Weighted clusters for the spin-1/2 XXZ model on the frustrated bilayer Lieb lattice, J = (−1, −1, −1, −1), Δ = −4

Spins 1/2 sit on the infinite frustrated bilayer Lieb lattice. Its 2D cell has six sites (A1, A2, B1 to B4), and B1(0,−1) is B1 shifted by (0,−1) cells. Each cell's 19 bonds form four symmetry classes:
class 1, J₁ = −1: A1–B1, A1–B1(0,−1), A1–B4, A1–B4(−1,0), A2–B2, A2–B2(0,−1), A2–B3, A2–B3(−1,0) (in a layer, making separate nets)
class 2, J₂ = −1: A1–A2 (rungs, making dimers)
class 3, J₃ = −1: B1–B2, B3–B4 (rungs, making dimers)
class 4, J₄ = −1: A1–B2, A1–B2(0,−1), A1–B3, A1–B3(−1,0), A2–B1, A2–B1(0,−1), A2–B4, A2–B4(−1,0) (diagonals between the layers, making separate nets)
H = Σ J (SˣᵢSˣⱼ + SʸᵢSʸⱼ + Δ SᶻᵢSᶻⱼ) counts each bond once, with Δ = −4 and ħ = 1. Bound the ground-state energy per site, e.

Bounds are rounded outwards (lower ones down, upper ones up). Gaps and percentages come from the printed numbers.

Let t₁, t₂, t₃, t₄ be the means of ⟨SˣSˣ + SʸSʸ⟩ over each class and z₁, z₂, z₃, z₄ those of ⟨SᶻSᶻ⟩ over each class. Then e = −(4/3)t₁ − (1/6)t₂ − (1/3)t₃ − (4/3)t₄ + (16/3)z₁ + (2/3)z₂ + (4/3)z₃ + (16/3)z₄. One bond splits by its total Sᶻ, with levels −1.5, −0.5, 1. Term by term, e ≥ −(19/6) × 1.5 = −4.7500.

Any state bounds e from above. These repeat a unit along the given cell vectors, perhaps with commuting or disjoint gates on top, so that interval arithmetic can evaluate them on the infinite lattice.
optimized unit | repeated by | e ≤
six unentangled spins | (1,0) (0,1) | −2.1666
six spins with 19 commuting gates exp(−iθSᶻSᶻ), one a bond, in local axes | (1,0) (0,1) | −2.2103
one 16-site and one 8-site cluster | (1,0) (0,4) | −2.1944
one 16-site and one 8-site cluster joined by four 4-site gates | (1,0) (0,4) | −2.2056

For Anderson's cluster bound, spread one cell's total couplings, −8 for t₁, −1 for t₂, −2 for t₃, −8 for t₄, 32 for z₁, 4 for z₂, 8 for z₃ and 32 for z₄, over the matching terms in a cluster, to make an operator W. Averaged over its symmetry copies, ⟨W⟩ = 6e in the ground state, so e ≥ λ/6 for its lowest eigenvalue λ. The weights can be tuned, and other terms added with weights that cancel over equivalent places, since neither changes that average. These are six of 48 clusters tried with tuned weights, each the best trade-off of bound and simplicity in its size range, except IV, picked as a weaker contrast:
I, a tetrahedron with two of its eight neighbours: A1, A2, B1, B2, B1(0,−1), B2(0,−1)
II, a triangle with five of its nine neighbours: A1, A2, B2, B1(0,−1), B3, B3(−1,0), B4, B4(−1,0)
III, a class-2 bond with its eight neighbours: A1, A2, B1, B2, B3, B4, B1(0,−1), B2(0,−1), B3(−1,0), B4(−1,0)
IV, a tetrahedron with four of its eight neighbours and two further sites: A1, A2, B1, B2, A1(0,1), A2(0,1), B1(0,−1), B2(0,−1), A1(0,−1), A2(0,−1)
V, a tetrahedron with its eight neighbours: A1, A2, B1, B2, A1(0,1), A2(0,1), B1(0,−1), B2(0,−1), B3, B4, B3(−1,0), B4(−1,0)
VI, a tetrahedron with its eight neighbours and two further sites: A1, A2, B1, B2, A1(0,1), A2(0,1), B1(0,−1), B2(0,−1), A1(0,−1), A2(0,−1), B3, B4, B3(−1,0), B4(−1,0)

The table has certified lower bounds on e, with the number of free weights in brackets. The gap is from a row's best bound to the best trial state's energy, relative to that energy's magnitude, 2.2103.
cluster | sites | bonds by class | equal weights | tuned weights | added pair terms | added four-site terms | gap | seconds
I | 6 | 4+1+2+4 | −2.2900 | none free | none free | none free | 3.6% | 0.2
II | 8 | 6+1+2+6 | −2.2426 | −2.2419 (4) | −2.2419 (6) | −2.2419 (40) | 1.4% | 0.9
III | 10 | 8+1+4+8 | −2.2211 | none free | none free | none free | 0.49% | 0.7
IV | 10 | 8+3+2+8 | −2.2773 | −2.2507 (6) | none free | −2.2504 (40) | 1.8% | 0.9
V | 12 | 10+2+4+10 | −2.2333 | −2.2123 (18) | −2.2123 (26) | not run | 0.090% | 2
VI | 14 | 12+3+4+12 | −2.2430 | −2.2119 (12) | −2.2117 (16) | not run | 0.063% | 7
On VI, tuned weights close 95% of the gap from −2.2430 and added pair terms 0.61%. The 8 sites of II beat the 10 of IV by 0.0085.

Number the sites of III from 1 to 10. Equal weights put −1 for t₁ on 1–3, 1–6, 1–7, 1–10, 2–4, 2–5, 2–8, 2–9; −1 for t₂ on 1–2; −0.5 for t₃ on 3–4, 5–6, 7–8, 9–10; −1 for t₄ on 1–4, 1–5, 1–8, 1–9, 2–3, 2–6, 2–7, 2–10; 4 for z₁ on 1–3, 1–6, 1–7, 1–10, 2–4, 2–5, 2–8, 2–9; 4 for z₂ on 1–2; 2 for z₃ on 3–4, 5–6, 7–8, 9–10; 4 for z₄ on 1–4, 1–5, 1–8, 1–9, 2–3, 2–6, 2–7, 2–10. For total Sᶻ = 1, 2, 3, 4, 5, W's lowest levels are −9.0763, −11.0504, −13.3263, 0.2047, 19.0000, and no other sector goes below the least of them. Interval Cholesky factorization proves W ≥ −13.3263, so e ≥ −2.2211.

The best lower bound is the table's entry for VI with added pair terms, whose certificate isn't printed. So −2.2117 ≤ e ≤ −2.2103. Diagonalizing 12 sites with periods (1,1) (1,−1) gives an uncertified −2.2122, which the lower bound rules out for the infinite lattice.

Retuning cluster V, without added terms, at other values of Δ gives these bounds, beside some of its uncertified means:
Δ | e ≥ | z₁ | z₂ | z₃ | z₄
−7 | −3.8166 | −0.25 | 0.25 | 0.25 | −0.25
−6 | −3.2794 | −0.25 | 0.25 | 0.25 | −0.25
−5 | −2.7440 | −0.25 | 0.24 | 0.25 | −0.25
−3 | −1.6886 | −0.24 | 0.23 | 0.24 | −0.24
−2 | −1.1903 | −0.21 | 0.20 | 0.22 | −0.21
0 | −0.8743 | −0.03 | −0.02 | −0.05 | −0.03
Used as a trial state at another Δ, the original ground state has energy e + (−(4/3)z₁ − (1/6)z₂ − (1/3)z₃ − (4/3)z₄)(Δ + 4), which can't be below that row's bound. Since e ≤ −2.2103, Δ = −3 gives (4/3)z₁ + (1/6)z₂ + (1/3)z₃ + (4/3)z₄ ≤ (−1.6886 + 2.2103)/(−1) ≤ −0.521 and Δ = −5 gives (4/3)z₁ + (1/6)z₂ + (1/3)z₃ + (4/3)z₄ ≥ (−2.7440 + 2.2103)/1 ≥ −0.534.